Spin conditions in density-matrix bounds: MgN⁻, (6e, 7o)

The bond length is set to 1.99 Å. H is the Coulomb Hamiltonian of 6 electrons in the 7 natural orbitals of a CASSCF/def2-SVP solution, averaged equally over ³B₂ and ¹A₁, with 7 inner orbitals (5 a₁, 1 b₁, 1 b₂) kept full. This finite model is defined by its integrals in double precision, and its lower bounds say nothing about the continuum.

Orbitals (C2v labels; main atomic weights; outer means beyond the valence shells):
1 (b₁): π; N 2p 81%, Mg 3p 17%
2 (a₁): σ; Mg 3s 56%, N 2p 38%
3 (b₂): π; N 2p 83%, Mg 3p 16%
4 (a₁): σ*; N 2p 56%, Mg 3s 28%
5 (b₂): π*; Mg 3p 81%, N 2p 17%
6 (b₁): π*; Mg 3p 74%, N 2p 19%
7 (a₁): partly outer σ

The determinant Φ with occupations |2211000⟩ and unpaired spins up lies at −253.7762 hartree. E is H's lowest triplet eigenvalue, in millihartree (mEh) from there, and −E will be called the correlation energy. How much does each way of imposing the spin tighten the lower bound, and can the bounds order the triplet and the singlet of this H?

Energy bounds are rounded outwards (lower ones down, upper ones up). The gaps and percentages that follow come from the printed numbers.

⟨H⟩ is linear in the one- and two-electron density matrices (the moments), so its minimum under conditions that every state obeys is a lower bound, here certified in interval arithmetic. The minimizing moments are called the optimum. With annihilators a, occupations n = a†a and their total N, ⟨B†B⟩ ≥ 0 for any linear combination B of monomials aa (D), a†a† (Q) or a†a (G). For aaa (T1) or a†aa (T2), the three-electron terms cancel in ⟨B†B + BB†⟩ ≥ 0. T2′ is ⟨B†B + CC†⟩ ≥ 0, where C is of type a†aa and B adds single annihilators to it.

Full CI (150 ³B₂ functions) gives a state Ψ with the leading weights |2211000⟩ 0.854, |1112010⟩ 0.022, |2201100⟩ 0.019, |0211020⟩ 0.019, |2102100⟩ 0.014, |2111001⟩ 0.011 and occupations 1.893, 1.909, 0.954, 1.027, 0.077, 0.107, 0.032. Another triplet lies only about 2.9 mEh higher, so an optimum may resemble a mixture of states more than Ψ. Ψ proves E ≤ −110.305 and is numerically exact, so a lower bound's gap to that is its own slack. The lowest singlet (¹A₁, led by |2220000⟩ 0.666, |2022000⟩ 0.115) is at most −101.520, the lowest quintet (⁵B₁, led by |1211100⟩ 0.733, |1112100⟩ 0.185) is at most −22.3 and the lowest septet (⁷A₁, led by |1111110⟩ 0.985, |1110111⟩ 0.012) is at most 115.7.

With only ⟨X(N − 6)⟩ = 0, for X = 1 or a†a, every spin is admitted. ⟨X(S_z − 1)⟩ = 0 admits every S ≥ 1. ⟨S²⟩ = 2 on spin-averaged moments admits mixtures, such as 2/3 singlet and 1/3 quintet (2/3×0 + 1/3×6 = 2). Those trial states give 2/3×(−101.520) + 1/3×(−22.3) ≈ −75.1, which is above E, so this mixture does no harm. One can also fix ⟨S²⟩ together with any S_z of the triplet. In the top component, S_z = 1, which is Ψ's and has 4 ↑ and 2 ↓ electrons, ⟨S₋S₊⟩ = 2 − 1×2 = 0, so ⟨XS₊⟩ = 0 as well.

Lower bounds on E, with gaps over the correlation energy (– was not run):
imposed | moments | DQG | DQG+T1 | DQG+T1+T2′ | seconds | ⟨S²⟩ at DQG
no spin | 209 | −147.1 (33%) | −138.3 (25%) | −116.75 (5.8%) | 0.08/0.1/0.6 | 1.46
S², averaged | 209 | −145.4 (32%) | −133.6 (21%) | −116.68 (5.8%) | 0.07/0.1/0.7 | 2.00
S_z = 1 alone | 503 | −128.36 (16%) | −119.67 (8.5%) | – | 0.3/0.5 | 2.12
S², S_z = 0 | 503 | −144.9 (31%) | −132.7 (20%) | – | 0.2/0.5 | 2.00
S², S_z = 1, S₊ | 503 | −126.53 (15%) | −119.26 (8.1%) | −111.895 (1.4%) | 0.2/0.6/3.2 | 2.00

The top component closes 54% of the averaged DQG gap.

With S_z = 1 alone, the DQG optimum breaks ⟨XS₊⟩ = 0 for X = a†₃↓a₃↑.
term of XS₊ | Ψ | that optimum
a†₁↑a†₃↓a₃↑a₁↓ | −0.003 | 0.021
a†₂↑a†₃↓a₃↑a₂↓ | −0.001 | −0.005
n₃↓ − n₃↑n₃↓ | 0.005 | 0.039
a†₃↓a†₄↑a₄↓a₃↑ | 0.002 | 0.013
a†₃↓a†₅↑a₅↓a₃↑ | 0.000 | −0.009
a†₃↓a†₆↑a₆↓a₃↑ | −0.003 | −0.004
a†₃↓a†₇↑a₇↓a₃↑ | 0.000 | −0.001
sum | 0.000 | 0.054

Even in the top component, the DQG optimum violates T1, for example on orbitals 1 [π] and 6 [π*]. For B = a₆↑a₁↓a₁↑ (braces are anticommutators), {B†, B} = n₁↑n₁↓n₆↑ + (1−n₁↑)(1−n₁↓)(1−n₆↑) = 1 − n₁↑ − n₁↓ − n₆↑ + n₁↑n₁↓ + n₁↑n₆↑ + n₁↓n₆↑ has the mean 0.004 in Ψ, but −0.009 in that optimum. Alone, this inequality gives E ≥ −126.44, closing 0.6% of the gap.

There too, the DQG optimum violates T2, for example on orbitals 1, 3 [π] and 5, 6 [π*]. Take B₁ = a†₃↓a₆↑a₁↓ and B₂ = a†₅↑a₆↑a₁↑.
rounded mean of | Ψ | DQG
{B₁†, B₁} = n₁↓(1−n₃↓)n₆↑ + (1−n₁↓)n₃↓(1−n₆↑) = n₃↓ − n₁↓n₃↓ + n₁↓n₆↑ − n₃↓n₆↑ | 0.026 | 0.322
{B₂†, B₂} = n₁↑(1−n₅↑)n₆↑ + (1−n₁↑)n₅↑(1−n₆↑) | 0.013 | 0.006
{B₁†, B₂} = −[n₆↑ + (1−n₆↑)]a†₁↓a†₅↑a₃↓a₁↑ = −a†₁↓a†₅↑a₃↓a₁↑ | −0.003 | −0.068
In the last column the cross term's size exceeds the Cauchy–Schwarz limit √(0.322×0.006) = 0.044. For B = B₁ + 4B₂, ⟨B†B + BB†⟩ = 0.322 + 16×0.006 − 8×0.068 = −0.126, against 0.210 in Ψ. Alone, this 2×2 block gives E ≥ −126.46, closing 0.4% of the gap.

With averaged moments, the DQG optimum violates T1, for example on orbitals 3 [π] and 5 [π*]. For B = a₅↑a₃↓a₃↑, {B†, B} = n₃↑n₃↓n₅↑ + (1−n₃↑)(1−n₃↓)(1−n₅↑) = 1 − n₃↑ − n₃↓ − n₅↑ + n₃↑n₃↓ + n₃↑n₅↑ + n₃↓n₅↑ has the mean 0.030 in the averaged Ψ, but −0.025 in that optimum.

The singlet is bounded with averaged moments and ⟨S²⟩ = 0. With the top component's bounds and the two trial energies, that encloses its height above the triplet.
conditions | singlet ≥ | at least | at most
DQG | −128.3 | −128.3 − (−110.305) = −17.995 | −101.520 − (−126.53) = 25.010
DQG+T1 | −122.1 | −122.1 − (−110.305) = −11.795 | −101.520 − (−119.26) = 17.740
DQG+T1+T2′ | −105.31 | −105.31 − (−110.305) = 4.995 | −101.520 − (−111.895) = 10.375
DQG+T1+T2′ proves that the triplet is the lower of the two in these orbitals, and the last rung pins the splitting to a width of 5.380, or 61% of the trial energies' difference.